Enclosing the natural occupation numbers of nitroethylene

Nitroethylene, C₂H₃NO₂, is the planar all-trans zigzag CH₂–CH(NO₂), numbered 1 to 2 in that order, with N3(O4, O5) on C2. Its chain bonds lie in the yz plane at ±30° to +y, with the even atoms towards +z, and all its angles are 120°, with the zigzag continued by the NO₂ on C2. It has C1–C2 = 1.33, C2–N3 = 1.45, N3–O4 = 1.23 and C–H = 1.09 Å. Ĥ is the Coulomb Hamiltonian of 6 π electrons (32 more are frozen) in 5 orbitals: π₁² π₂² π₃² of Hartree–Fock (RHF) in cc-pVDZ, and the 2 virtual π combinations closest to the STO-3G space. Its rounded integrals define a finite-basis problem, not the continuum one. Energies are in mEh, with totals counted from E(RHF) = −281.519 Eh. The Fock levels are π₁ −714 (53% on N3), π₂ −441 (53% on O5), π₃ −435 (46% on C2), π₄ 111 (31% on N3) and π₅ 276 (40% on C2). Percentages are uncertified weights of orbitals on atoms and, below, of vectors in excitations i → a of the RHF determinant (only the largest are listed).

ψ is the lowest of 50 ¹A′ states (in Cs), and n₁ ≥ … ≥ n₅ are the eigenvalues of its spin-summed one-electron density matrix. Given sharp floors L under its energy and β under the next level, bound them from the energies E and occupations of trial states φ: the normalized Møller–Plesset wavefunctions through a given order. Bounds are rounded outwards. Widths are taken from the printed bounds; other table entries, intermediate steps and diagnostics use unrounded values.

As an exception, sums of occupations come from their rounded bounds. The margin (±) from Weyl's inequality is rounded up.

The second ¹A′ level (39% π₂ → π₄), rounded down, is β = 231. A verified Cholesky factorization of Ĥ − β plus a rank-one term proves that only ψ lies below it (this step needs the whole matrix, and is not timed below). A converged Temple bound gives L ≈ −69.1823. By Eckart, the angle between φ and ψ has sin²θ ≤ (E − L)/(β − L). Half of any orbital's occupation is a probability, sin²α, and no measurement separates two states by more than their angle, so α moves by at most θ. By min–max this holds for each n_k.

Order 2 lies 3.2513 above L, so θ ≤ arcsin √(3.2513/300.182) ≈ 0.1043. Its n₄ = 0.0776 has α = 0.1983, so ψ's lies between 2 sin²(0.1983 − θ) and 2 sin²(0.1983 + θ), in [0.017, 0.178]. Its n₃ = 1.9454 has α = 1.4048, so ψ's lies between 2 sin²(1.4048 − θ) and 2 sin²(1.4048 + θ), in [1.857, 1.993]. Weyl's inequality with the trace distance gives only n₄ = 0.0776 ± 0.209, which does not even prove it positive. The last column divides by the uncertified true n₄ = 0.111.
φ | dimension | ms to find φ | E − L | θ ≤ | true θ (uncertified) | n₃ of φ | of ψ | n₄ of φ | of ψ | width/n₄
RHF | 1 | <0.1 | 69.2 | 0.501 | 0.31 | 2 | [1.539, 2] | 0 | [0, 0.461] | 4.2
order 1 | 28 | 0.2 | 13.0 | 0.210 | 0.15 | 1.9702 | [1.787, 2] | 0.0433 | [0, 0.245] | 2.2
order 2 | 50 | 0.3 | 3.25 | 0.105 | 0.079 | 1.9454 | [1.857, 1.993] | 0.0776 | [0.017, 0.178] | 1.5
order 3 | 50 | 0.4 | 0.829 | 0.0526 | 0.039 | 1.9319 | [1.888, 1.965] | 0.0947 | [0.055, 0.145] | 0.81
order 4 | 50 | 0.4 | 0.209 | 0.0264 | 0.019 | 1.9242 | [1.902, 1.944] | 0.1034 | [0.081, 0.129] | 0.43
order 6 | 50 | 0.6 | 0.0136 | 0.00675 | 0.0044 | 1.9175 | [1.912, 1.923] | 0.1099 | [0.103, 0.117] | 0.13
order 8 | 50 | 0.7 | 0.000843 | 0.00168 | 0.0011 | 1.9157 | [1.9143, 1.9171] | 0.1112 | [0.1097, 0.1128] | 0.028

With order 8's θ ≤ 0.00168:
occupation | φ's natural orbital | in φ | α | in ψ
n₁ | 99% π₁ | 1.9799 | 1.4705 | [1.9792, 1.9807]
n₂ | 95% π₃ | 1.9316 | 1.3848 | [1.9303, 1.9329]
n₃ | 96% π₂ | 1.9157 | 1.3640 | [1.9143, 1.9171]
n₄ | 98% π₄ | 0.1112 | 0.2381 | [0.1097, 0.1128]
n₅ | 98% π₅ | 0.0615 | 0.1763 | [0.0603, 0.0627]

The weak occupations, from n₄ on, add up to [0.1700, 0.1755], while 6 less the others gives [0.1693, 0.1762]. Between 0.02 and 1.98, a common rule for choosing active orbitals, lie n₂ to n₅, and n₁ remains undecided. Lowering L by 0.1 would widen n₄ to [0.095, 0.129], by 1 to [0.064, 0.170] and by 10 to [0.006, 0.331].

Varying C1–C2, with new orbitals, order 8 gives:
C1–C2 | E − L | β − L | θ ≤ | n₃ of φ | of ψ | n₄ of φ | of ψ
1.20 Å | 0.000562 | 325 | 0.00132 | 1.9157 (π₃) | [1.9146, 1.9168] | 0.1074 (π₄) | [0.1062, 0.1087]
1.33 Å | 0.000843 | 300 | 0.00168 | 1.9157 (π₂) | [1.9143, 1.9171] | 0.1112 (π₄) | [0.1097, 0.1128]
1.50 Å | 0.00171 | 253 | 0.00260 | 1.8954 (π₃) | [1.8930, 1.8978] | 0.1268 (π₄) | [0.1243, 0.1294]
1.60 Å | 0.00292 | 229 | 0.00358 | 1.8696 (π₃) | [1.8660, 1.8732] | 0.1461 (π₄) | [0.1424, 0.1499]

So n₄ rises at each step from 1.20 Å to 1.60 Å.